Inner projections for two electrons on a sphere

Two electrons on the surface of a sphere in ℝ³ have H = −½(∇₁² + ∇₂²) + V, with V = 3/r along the chord r, for unit radius. For a radius of 3 bohr the energy is E/9 hartree. E is the second level of symmetry ³Dᵉ, whose states are functions of r times x₁y₁ − x₂y₂.

Bounds are rounded outwards (lower ones down, upper ones up). Gaps come from the printed numbers.

Write the state as f(r) times the free state with orbital momenta 0 and 2. On f, H = 3 + K + V, and means ⟨…⟩ have the weight r³(4 − r²) on [0, 2]. Here Krᵏ = ¼k(k + 6) rᵏ − k(k + 2) rᵏ⁻², so Kr = −3/r + (7/4)r and Kr² = −8 + 4r². Its levels are 0, 4, 10, 18, … ⟨Krᵏ⟩ = 0 and ⟨r⟩ = 48/35 give ⟨r⁻¹⟩ = 4/5, ⟨r²⟩ = 2, ⟨r³⟩ = 64/21, ⟨r⁴⟩ = 24/5 and ⟨r⁵⟩ = 256/33.

Schwarz's inequality gives V ≥ |g⟩⟨g|/⟨g²/V⟩ for any g. Choosing g = (K − ε)f makes this weaker repulsion solvable: it lifts as many of K's levels above ε as the quadratic form G = ⟨fg⟩ + ⟨g²/V⟩ has negative directions. Try f = 1 − (1/2)r², with Kf = 4 − 2r² and 1/V = r/3:
⟨f²⟩ = ⟨1 − r² + (1/4)r⁴⟩ = 1 − 2 + 6/5 = 1/5
⟨rf²⟩ = ⟨r − r³ + (1/4)r⁵⟩ = 48/35 − 64/21 + 64/33 = 304/1155.
So G = (304/3465)(ε − 4)² − (1/5)(ε − 4), negative from 4.000 to 6.280. Hence E − 3 ≥ 6.279.

At ε = 6.704, one of two levels must be lifted:
f = 1 + 2.6r − 2.2r²
g = −7.8/r + 10.896 − 12.8804r + 5.9488r²
⟨fg⟩ ≈ ⟨−7.8/r − 9.384 + 32.6092r − 51.51144r² + 43.80376r³ − 13.08736r⁴⟩ ≈ −3.24785
⟨g²/V⟩ ≈ ⟨20.28/r − 56.6592 + 106.5524r − 124.497r² + 98.51365r³ − 51.08195r⁴ + 11.79607r⁵⟩ ≈ 3.24743.
G ≈ −0.00042 < 0, so E − 3 ≥ 6.704. Bazley's projection on 2, 3, 4, 8 and 16 of K's eigenfunctions gives 6.523, 6.686, 6.719, 6.7414 and 6.74455.

Building f from the first n of 1, r, r², …, with Rayleigh–Ritz in the same, encloses E − 3. Gaps are relative to V's shift of this level, about 2.75.
n | lower | upper | gap | time
3 | 6.704 | 6.761 | 2.1% | 10 ms
4 | 6.7450603084 | 6.7450603107 | 8.4×10⁻⁸% | 10 ms
So 9.7450603084 ≤ E ≤ 9.7450603107.